Necessary and sufficient conditions for the finite-range well 3 − r² to bind

In the continuum in three dimensions, H = −∇² − g v(r) (ħ = 1, mass ½), with v(r) = 3 − r² for r < 1 and v = 0 beyond. For angular momenta ℓ = 0, 1, 3, 4, 5, 7 and 8, bound the coupling at which the first bound state appears.

Bounds and their coefficients are rounded outwards (lower bounds down, sufficient couplings up). The table of lower bounds and the errors come from the printed numbers.

With t = ln r and λ = ℓ + ½, a sector binds exactly when some w(t), which stands for √r times the radial function, has ∫(w′² + λ²w²) dt < g∫q w² dt, where q = r²v. Hölder's inequality and the sharp Sobolev inequality on the line then require g^p I(p) ≥ C(2λ)^(2p−1), with I(p) = ∫q^p dt and C = p^p Γ(p)²/((p − 1)^(p−1) Γ(2p)) (Glaser–Martin–Grosse–Thirring). p = 1 is Bargmann's condition.

I(1) = ∫₀¹ [3r − r³] dr = 3/2 − 1/4 = 5/4 = 1.25, so g ≥ 8λ/5
I(5/4) ≈ 1.22502, so g ≥ 2.1920λ^(6/5)
I(3/2) ≈ 1.24486, so g ≥ 2.2068λ^(4/3)
I(2) = ∫₀¹ [9r³ − 6r⁵ + r⁷] dr = 9/4 − 1 + 1/8 = 11/8 = 1.375, so g ≥ 1.9694λ^(3/2)
I(3) = ∫₀¹ [27r⁵ − 27r⁷ + 9r⁹ − r¹¹] dr = 9/2 − 27/8 + 9/10 − 1/12 = 233/120 ≈ 1.94167, so g ≥ 1.5478λ^(5/3)
I(4) = ∫₀¹ [81r⁷ − 108r⁹ + 54r¹¹ − 12r¹³ + r¹⁵] dr = 81/8 − 54/5 + 9/2 − 6/7 + 1/16 = 1697/560 ≈ 3.03036, so g ≥ 1.3005λ^(7/4)
I(6) = ∫₀¹ [729r¹¹ − 1458r¹³ + 1215r¹⁵ − 540r¹⁷ + 135r¹⁹ − 18r²¹ + r²³] dr = 243/4 − 729/7 + 1215/16 − 30 + 27/4 − 9/11 + 1/24 = 31483/3696 ≈ 8.51813, so g ≥ 1.0440λ^(11/6)
p → ∞ is Hardy's bound. q peaks at r = 1, and q ≤ 2 gives g ≥ λ²/2.

The resulting lower bounds on g are:
ℓ | p = 1 | 5/4 | 3/2 | 2 | 3 | 4 | 6 | ∞
0 | 0.800 | 0.954 | 0.875 | 0.696 | 0.487 | 0.386 | 0.292 | 0.125
1 | 2.40 | 3.56 | 3.78 | 3.61 | 3.04 | 2.64 | 2.19 | 1.12
3 | 5.60 | 9.85 | 11.7 | 12.8 | 12.4 | 11.6 | 10.3 | 6.12
4 | 7.20 | 13.3 | 16.3 | 18.7 | 18.9 | 18.0 | 16.4 | 10.1
5 | 8.80 | 16.9 | 21.4 | 25.4 | 26.5 | 25.6 | 23.7 | 15.1
7 | 12.0 | 24.5 | 32.3 | 40.4 | 44.4 | 44.2 | 41.9 | 28.1
8 | 13.6 | 28.5 | 38.2 | 48.8 | 54.7 | 55.0 | 52.8 | 36.1

As v never rises, the s wave also needs √g ∫√v dr ≥ π/2 (Calogero–Cohn), and ∫√v dr ≈ 1.63033 gives g ≥ 0.928. Martin's s-wave condition is g² ∫v dr ∫r²v dr ≥ 1. Here ∫v dr = 3 − 1/3 = 8/3 ≈ 2.66667 and ∫r²v dr = 1 − 1/5 = 4/5 = 0.8, so g ≥ 0.68.

Any trial w gives a sufficient coupling, the left side's integral over the right's. Calogero's has a kink at r = R, and the Sobolev optimizers are smooth.
ℓ = 0: √min(r/R, R/r) with R = 0.71 gives 1/0.91902, or 1.089. √sech(ln(r/0.63)) gives (3π/8)/1.14042, or 1.034.
ℓ = 1: min(r/R, R/r)^(3/2) with R = 0.77 gives 3/0.60962, or 4.93. √sech(3 ln(r/0.72)) gives (9π/8)/0.855989, or 4.129.
ℓ = 3: min(r/R, R/r)^(7/2) with R = 0.82 gives 7/0.36929, or 19.0. sech(7 ln(r/0.77)/2) gives (28/3)/0.652499, or 14.31.
ℓ = 4: min(r/R, R/r)^(9/2) with R = 0.84 gives 9/0.30937, or 29.1. sech²(9 ln(r/0.76)/4) gives (72/5)/0.675236, or 21.33.
ℓ = 5: min(r/R, R/r)^(11/2) with R = 0.86 gives 11/0.26635, or 41.3. sech²(11 ln(r/0.79)/4) gives (88/5)/0.600185, or 29.33.
ℓ = 7: min(r/R, R/r)^(15/2) with R = 0.87 gives 15/0.20869, or 71.9. sech²(15 ln(r/0.82)/4) gives 24/0.490315, or 48.95.
ℓ = 8: min(r/R, R/r)^(17/2) with R = 0.88 gives 17/0.18846, or 90.3. sech²(17 ln(r/0.83)/4) gives (136/5)/0.449043, or 60.6.

A validated node count gives the true thresholds, and relative errors are measured from the middle of its interval. The table has them for the better upper bound and for the best finite p above. Its last columns share out the latter's loss, unless that is negligible, between the two inequalities, in the true state (uncertified).
ℓ | between | upper bound's error | p | its error | Hölder's share | Sobolev's
0 | 0.9999 and 1.0001 | 3.4% | 5/4 | 4.6% | 91% | 9%
1 | 4.0771 and 4.0772 | 1.3% | 3/2 | 7.3% | 86% | 14%
3 | 14.065 and 14.066 | 1.7% | 2 | 9.0% | 84% | 16%
4 | 20.862 and 20.863 | 2.2% | 3 | 9.4% | 85% | 15%
5 | 28.820 and 28.821 | 1.8% | 3 | 8.1% | 86% | 14%
7 | 48.150 and 48.151 | 1.7% | 3 | 7.8% | 84% | 16%
8 | 59.49 and 59.50 | 1.9% | 4 | 7.6% | 84% | 16%